Envelope bounds from Coulomb and oscillator tangents

(a) A particle in three dimensions has H = −∇² + V with V = 2√(r² + 16) − 2/(r + 4) (ħ²/2m = 1). E(n, ℓ) is the level with n radial nodes and angular momentum ℓ. Enclose E(0, 2), E(0, 4) and E(1, 5).
(b) As in (a), with V = 4√(r² + 16) − 2/(r + 4).
(c) As in (a), with V = 8√(r² + 16) − 2/(r + 4).

Bounds are rounded outwards (lower ones down, upper ones up). Percentage gaps come from the rounded numbers as printed.

(a) Here V′ = 2/(r + 4)² + 2r/√(r² + 16), and
  (r²V′)′ = 4r²(r² + 24)/(r² + 16)^(3/2) + 16r/(r + 4)³ ≥ 0
  (V′/r)′ = −2r/(r² + 16)^(3/2) − 2(3r + 4)/(r²(r + 4)³) ≤ 0
So V is convex in −1/r and concave in r². It lies above each tangent A − Z/r, with levels A − Z²/(2n + 2ℓ + 2)², and below each tangent B + ω²r², with levels B + ω(4n + 2ℓ + 3).

E(0, 2). The best Coulomb contact solves r³V′ = 18, near r = 2.53. At r = 5/2, Z = r²V′ = 50/169 + 125√89/178 and A = V + rV′ = 114√89/89 − 32/169, so E ≥ 114√89/89 − 32/169 − (25/507 + 125√89/1068)² > 10.56. For the oscillator r³V′ = 49/2 near 2.75. At r = 8/3, ω² = V′/(2r) = 27/3200 + 3√13/52 and B = V − rV′/2 = 88√13/39 − 9/25, so E ≤ 88√13/39 − 9/25 + 7√(27/3200 + 3√13/52) < 11.04.

E(0, 4). The best Coulomb contact solves r³V′ = 50, near r = 3.36. At r = 10/3, Z = r²V′ = 50/121 + 1000√61/549 and A = V + rV′ = 344√61/183 − 18/121, so E ≥ 344√61/183 − 18/121 − (5/121 + 100√61/549)² > 12.38. For the oscillator r³V′ = 121/2 near 3.54. At r = 7/2, ω² = V′/(2r) = 8/1575 + 2√113/113 and B = V − rV′/2 = 177√113/226 − 74/225, so E ≤ 177√113/226 − 74/225 + 11√(8/1575 + 2√113/113) < 12.84.

E(1, 5). The best Coulomb contact solves r³V′ = 98, near r = 4.07. At r = 4, Z = r²V′ = 1/2 + 16√2 and A = V + rV′ = 12√2 − 1/8, so E ≥ 12√2 − 1/8 − (1/28 + 8√2/7)² > 14.11. For the oscillator r³V′ = 289/2 near 4.55. At r = 9/2, ω² = V′/(2r) = 8/2601 + 2√145/145 and B = V − rV′/2 = 209√145/290 − 86/289, so E ≤ 209√145/290 − 86/289 + 17√(8/2601 + 2√145/145) < 15.38.

The bounds, and their gap as a share of the state's kinetic energy, are
level | lower | upper | numerical (uncertified) | kinetic energy (uncertified) | gap
E(0, 2) | 10.56 | 11.04 | 10.989 | 1.59 | 30%
E(0, 4) | 12.38 | 12.84 | 12.779 | 2.37 | 19%
E(1, 5) | 14.11 | 15.38 | 15.209 | 3.38 | 38%

(b) Here V′ = 2/(r + 4)² + 4r/√(r² + 16), and
  (r²V′)′ = 8r²(r² + 24)/(r² + 16)^(3/2) + 16r/(r + 4)³ ≥ 0
  (V′/r)′ = −4r/(r² + 16)^(3/2) − 2(3r + 4)/(r²(r + 4)³) ≤ 0
So V is convex in −1/r and concave in r².

E(0, 2). The best Coulomb contact solves r³V′ = 18, near r = 2.11. At r = 13/6, Z = r²V′ = 338/1369 + 2197√745/6705 and A = V + rV′ = 1828√745/2235 − 288/1369, so E ≥ 1828√745/2235 − 288/1369 − (169/4107 + 2197√745/40230)² > 19.76. For the oscillator r³V′ = 49/2 near 2.29. At r = 7/3, ω² = V′/(2r) = 27/2527 + 6√193/193 and B = V − rV′/2 = 674√193/579 − 135/361, so E ≤ 674√193/579 − 135/361 + 7√(27/2527 + 6√193/193) < 20.46.

E(0, 4). The best Coulomb contact solves r³V′ = 50, near r = 2.78. At r = 11/4, Z = r²V′ = 242/729 + 1331√377/1508 and A = V + rV′ = 498√377/377 − 128/729, so E ≥ 498√377/377 − 128/729 − (121/3645 + 1331√377/15080)² > 22.42. For the oscillator r³V′ = 121/2 near 2.93. At r = 3, ω² = V′/(2r) = 299/735 and B = V − rV′/2 = 3933/245, so E ≤ 3933/245 + 11√(299/735) < 23.07.

E(1, 5). The best Coulomb contact solves r³V′ = 98, near r = 3.35. At r = 7/2, Z = r²V′ = 98/225 + 343√113/113 and A = V + rV′ = 324√113/113 − 32/225, so E ≥ 324√113/113 − 32/225 − (7/225 + 49√113/226)² > 24.88. For the oscillator r³V′ = 289/2 near 3.74. At r = 4, ω² = V′/(2r) = 1/256 + √2/4 and B = V − rV′/2 = 12√2 − 5/16, so E ≤ 12√2 − 5/16 + 17√(1/256 + √2/4) < 26.83.

The bounds, and their gap as a share of the state's kinetic energy, are
level | lower | upper | numerical (uncertified) | kinetic energy (uncertified) | gap
E(0, 2) | 19.76 | 20.46 | 20.408 | 2.30 | 30%
E(0, 4) | 22.42 | 23.07 | 23.009 | 3.48 | 19%
E(1, 5) | 24.88 | 26.83 | 26.616 | 5.03 | 39%

(c) Here V′ = 2/(r + 4)² + 8r/√(r² + 16), and
  (r²V′)′ = 16r²(r² + 24)/(r² + 16)^(3/2) + 16r/(r + 4)³ ≥ 0
  (V′/r)′ = −8r/(r² + 16)^(3/2) − 2(3r + 4)/(r²(r + 4)³) ≤ 0
So V is convex in −1/r and concave in r².

E(0, 2). The best Coulomb contact solves r³V′ = 18, near r = 1.76. At r = 7/4, Z = r²V′ = 98/529 + 343√305/610 and A = V + rV′ = 708√305/305 − 128/529, so E ≥ 708√305/305 − 128/529 − (49/1587 + 343√305/3660)² > 37.51. For the oscillator r³V′ = 49/2 near 1.91. At r = 2, ω² = V′/(2r) = 1/72 + 2√5/5 and B = V − rV′/2 = 72√5/5 − 7/18, so E ≤ 72√5/5 − 7/18 + 7√(1/72 + 2√5/5) < 38.49.

E(0, 4). The best Coulomb contact solves r³V′ = 50, near r = 2.31. At r = 7/3, Z = r²V′ = 98/361 + 2744√193/1737 and A = V + rV′ = 1936√193/579 − 72/361, so E ≥ 1936√193/579 − 72/361 − (49/1805 + 1372√193/8685)² > 41.31. For the oscillator r³V′ = 121/2 near 2.43. At r = 5/2, ω² = V′/(2r) = 8/845 + 8√89/89 and B = V − rV′/2 = 306√89/89 − 62/169, so E ≤ 306√89/89 − 62/169 + 11√(8/845 + 8√89/89) < 42.26.

E(1, 5). The best Coulomb contact solves r³V′ = 98, near r = 2.77. At r = 8/3, Z = r²V′ = 8/25 + 1024√13/117 and A = V + rV′ = 544√13/39 − 9/50, so E ≥ 544√13/39 − 9/50 − (4/175 + 512√13/819)² > 44.92. For the oscillator r³V′ = 289/2 near 3.08. At r = 3, ω² = V′/(2r) = 593/735 and B = V − rV′/2 = 7951/245, so E ≤ 7951/245 + 17√(593/735) < 47.73.

The bounds, and their gap as a share of the state's kinetic energy, are
level | lower | upper | numerical (uncertified) | kinetic energy (uncertified) | gap
E(0, 2) | 37.51 | 38.49 | 38.431 | 3.31 | 30%
E(0, 4) | 41.31 | 42.26 | 42.188 | 5.06 | 19%
E(1, 5) | 44.92 | 47.73 | 47.496 | 7.42 | 38%